An exciton in a spherical nanocrystal with an ionized donor

An electron (1) and a hole (2) have the mass ratio m₂/m₁ = 1.5. In excitonic units, without image forces, H = −0.3∇₁² − 0.2∇₂² − 2/r₁ + 2/r₂ − 1/r₁₂, in the continuum ball r < 1, with ψ = 0 at its wall. Enclose E, the lowest L = 0 level.

Bounds are rounded outwards (lower ones, floors and orbital energies down, and upper ones and Ritz values up). Gaps and differences come from the printed numbers.

With T₁ and T₂ the kinetic terms, 0.3T₁ + 0.1T₂ − 1/r₁₂ is hydrogen-like with 1/μ = 0.22, so it's at least −μ/2 ≥ −2.28. The rest, with 0.7T₁ and 0.9T₂, has independent particles. Their orbitals, bounded by local energies and named as in hydrogen, put floors under the first levels. The last column is an estimate from above, from the largest basis below.
level | orbitals | their energies | floor | Ritz value
1 | 1s 1s | −4.72, 5.91 | −1.09 | 1.29
2 | 2p 2p | 0.29, 7.15 | 5.16 | 7.72
3 | 2s 1s | 1.79, 5.91 | 5.42 | 8.36
4 | 1s 2s | −4.72, 12.72 | 5.72 | 10.01
5 | 3d 3d | 3.62, 9.17 | 10.51 | 14.58
Given a floor ρ under level 2, Temple's inequality is E ≥ ⟨H⟩ − variance/(ρ − ⟨H⟩) for ⟨H⟩ < ρ. Lehmann's method optimizes it, and can use any later floor that exceeds the previous level's Ritz value, as at levels 2 and 5.

Let x₁, x₂ and x₁₂ be the distances in units of the radius. Trial functions are (1 − x₁)(1 − x₂) times a polynomial Q in them.
Q = 1 has, in the unit ball, ⟨−½∇₁²⟩ = 5, ⟨−½∇₂²⟩ = 5, ⟨1/x₁⟩ = 5/2, ⟨1/x₂⟩ = 5/2 and ⟨1/x₁₂⟩ = 25/14. In H these count 0.6, 0.4, −2, 2 and −1 times. So ⟨H⟩ ≈ 3.000 + 2.000 − 5.000 + 5.000 − 1.786, and E ≤ 3.22. With variance 32.35, Temple subtracts 32.35/1.946: E ≥ −13.5, which is weaker than level 1's floor.
Q = −3 + 3x₁ − 3x₂ + x₁₂ has ⟨−½∇₁²⟩ = 17424/2773, ⟨−½∇₂²⟩ = 15411/2773, ⟨1/x₁⟩ = 8992/2773, ⟨1/x₂⟩ = 5770/2773 and ⟨1/x₁₂⟩ = 16255/8319. So ⟨H⟩ ≈ 3.770 + 2.223 − 6.485 + 4.162 − 1.954, and E ≤ 1.72. With variance 14.073, Temple subtracts 14.073/3.444: E ≥ −2.38, which is weaker than level 1's floor.
Q = 4 − 10x₁ + 13x₂ − 2x₁₂ + 8x₁² − 7x₁x₂ − 4x₂² − 2x₂x₁₂ + x₁₂² has ⟨−½∇₁²⟩ ≈ 7.51128, ⟨−½∇₂²⟩ ≈ 5.52998, ⟨1/x₁⟩ ≈ 3.71862, ⟨1/x₂⟩ ≈ 2.03350 and ⟨1/x₁₂⟩ = 826833/413272. So ⟨H⟩ ≈ 4.507 + 2.212 − 7.437 + 4.067 − 2.001, and E ≤ 1.35. With variance 3.654, Temple subtracts 3.654/3.812: E ≥ 0.38.

All Q up to a given degree, with gaps relative to ⟨1/r₁₂⟩ ≈ 1.98:
degree | functions | level whose floor is used | Lehmann lower | Ritz upper | relative gap | seconds, given the integrals
0 | 1 | 2 | −14 | 3.3 | 8.7 | 0.007
1 | 4 | 2 | −1.8 | 1.71 | 1.8 | 0.006
2 | 10 | 2 | 0.57 | 1.339 | 0.39 | 0.01
3 | 20 | 2 | 1.192 | 1.2870 | 0.048 | 0.01
4 | 35 | 5 | 1.2788 | 1.28208 | 0.0017 | 0.01
5 | 56 | 5 | 1.28153 | 1.281763 | 1.2e-4 | 0.01
7 | 120 | 5 | 1.2817414 | 1.2817474 | 3.0e-6 | 0.02
9 | 220 | 5 | 1.28174631 | 1.28174718 | 4.4e-7 | 0.06
The first of these printed bounds to beat the floor −1.09 is at degree 2.

At degree 5, keeping only some powers of x₁₂, with the best Ritz value standing for E:
powers | functions | Lehmann | Ritz | E − Lehmann | Ritz − E
0 only | 21 | 1.06 | 1.359 | 0.22 | 0.077
0, 2, 4 | 34 | 1.18 | 1.296 | 0.10 | 0.014
0, 1 | 36 | 1.255 | 1.2875 | 0.027 | 0.0058

The best function's kinetic energies are 4.720 and 2.271, and the central charge contributes −7.679 and 3.948 (uncertified). As the radius varies:
radius | lower | upper
0.6 | 8.9131 | 8.9132
0.8 | 3.6426 | 3.6427
1 | 1.2817 | 1.2818
1.2 | 0.0284 | 0.0285